Building a superpotential for the Debye-screened Cornell potential for bottomonium, one function at a time

In the continuum in three dimensions, H = −0.2∇² + V(r), in GeV and GeV⁻¹, for two quarks of mass 5, with V(r) = −0.5e^(−0.8r)/r + 0.25(1 − e^(−0.8r)). Bound the lowest level E with ℓ = 0 by factorizing H. Errors are relative to the binding energy below V(∞) = 0.25.

Bounds are rounded outwards (lower ones down, upper ones up). Errors come from the printed numbers, unless stated otherwise.

For ℓ = 0 and any φ(r), let A = d/dr − 1/r + φ. On reduced radial functions H = 0.2A†A + L, where L = V + 0.2(φ′ + 2φ/r − φ²), so E ≥ inf L (Barta), as A†A ≥ 0. If the solution of Au = 0 has a finite norm and energy, it gives the upper bound ⟨L⟩. Maximizing inf L is a convex problem. Of 27 candidate terms, each step adds the one that does best and can be rounded and proved in interval arithmetic, with near ties going to the shorter formula. A few of the others, picked by rank, are compared with it, using unrounded and uncertified optima. The tables give each step's bounds, L at a few radii, and the time to round and prove the lower bound. Errors are measured from the middle of the node count's interval.

1. Alone, 1/(5 + r) leaves an error of 26%. Using e^(−0.2r) instead would make it 1.2 times as large, and using a constant instead would make it 4.2 times as large. With φ = 7/(5 + r), L = 0.25 + 2.8/(r(5 + r)) − 11.2/(5 + r)² − 0.5e^(−0.8r)/r − 0.25e^(−0.8r) ≥ 0.055, tightest at r ≈ 0.64. Here u = r (5 + r)⁻⁷.
2. Adding e^(−0.5r) removes 98% of the error. That gain would be 98% as large with r/√(4 + r²), 81% with a constant and under 1% with 1/r. With φ = 10.37/(5 + r) − 0.819e^(−0.5r), L = 0.25 + 4.148/(r(5 + r)) − 0.3276e^(−0.5r)/r + 0.0819e^(−0.5r) − 23.58138/(5 + r)² − 0.5e^(−0.8r)/r − 0.25e^(−0.8r) + 3.397212e^(−0.5r)/(5 + r) − 0.1341522e^(−r) ≥ 0.09405, tightest at r ≈ 0.45 and 1.6. Here u = r (5 + r)^(−10.37) exp(−1.638e^(−0.5r)).
3. Adding r/√(4 + r²) removes 25% of the error. That gain would be 72% as large with r e^(−0.25r²), 37% with a constant and under 1% with 1/r. With φ = 11.5/(5 + r) − 1.0498e^(−0.5r) − 0.11r/√(4 + r²), φ′ = −11.5/(5 + r)² + 0.5249e^(−0.5r) − 0.44/(4 + r²)^(3/2) and L ≥ 0.09423, tightest at r ≈ 0.25 and 1.4.
4. Adding a constant removes 45% of the error. That gain would be 88% as large with r e^(−0.25r²). With φ = 10.5/(5 + r) − 1.04e^(−0.5r) − 0.1731r/√(4 + r²) + 0.19, φ′ = −10.5/(5 + r)² + 0.52e^(−0.5r) − 0.6924/(4 + r²)^(3/2) and L ≥ 0.09448, tightest at r ≈ 0.62 and 2.1.
5. Adding e^(−r) removes 98% of the error. That gain would be 99% as large with r/(25 + r²). With φ = 3.28/(5 + r) + 0.018e^(−0.5r) + 0.0198r/√(4 + r²) + 0.718482 − 0.142476e^(−r), φ′ = −3.28/(5 + r)² − 0.009e^(−0.5r) + 0.0792/(4 + r²)^(3/2) + 0.142476e^(−r) and L ≥ 0.0947761, tightest at r ≈ 0.41, 1.2 and 2.8.

A validated node count gives 0.094780992 < E < 0.094780993.
step | lower | error | upper | error | L(0.1) | L(0.54) | L(1.1) | L(2) | L(4) | time
1 | 0.055 | 26% | 0.0996 | 3.1% | 0.463 | 0.058 | 0.074 | 0.120 | 0.174 | 20 ms
2 | 0.09405 | 0.47% | 0.094808 | 0.017% | 0.10427 | 0.09414 | 0.09430 | 0.09434 | 0.1074 | 70 ms
3 | 0.09423 | 0.35% | u ∉ L² | – | 0.09444 | 0.09428 | 0.09426 | 0.09467 | 0.1081 | 0.2 s
4 | 0.09448 | 0.19% | 0.094792 | 0.0071% | 0.09524 | 0.09450 | 0.09465 | 0.09449 | 0.10224 | 0.2 s
5 | 0.0947761 | 0.0032% | 0.094781004 | 7.4×10⁻⁶% | 0.0948058 | 0.0947771 | 0.0947764 | 0.0947810 | 0.094913 | 0.4 s

Refitting without one term multiplies the final unrounded error by 610 (1/(5 + r)), 1.4 (e^(−0.5r)), 6.5 (r/√(4 + r²)), 82 (a constant) and 63 (e^(−r)). At step 3 the dual optimum (uncertified), the lowest-energy distribution that these terms can't rule out, puts probabilities 0.1749 and 0.8251 at r ≈ 0.2862 and 1.343. Its ⟨r⟩ ≈ 1.16 and ⟨V⟩ ≈ −0.203 compare with the true 1.25 and −0.203.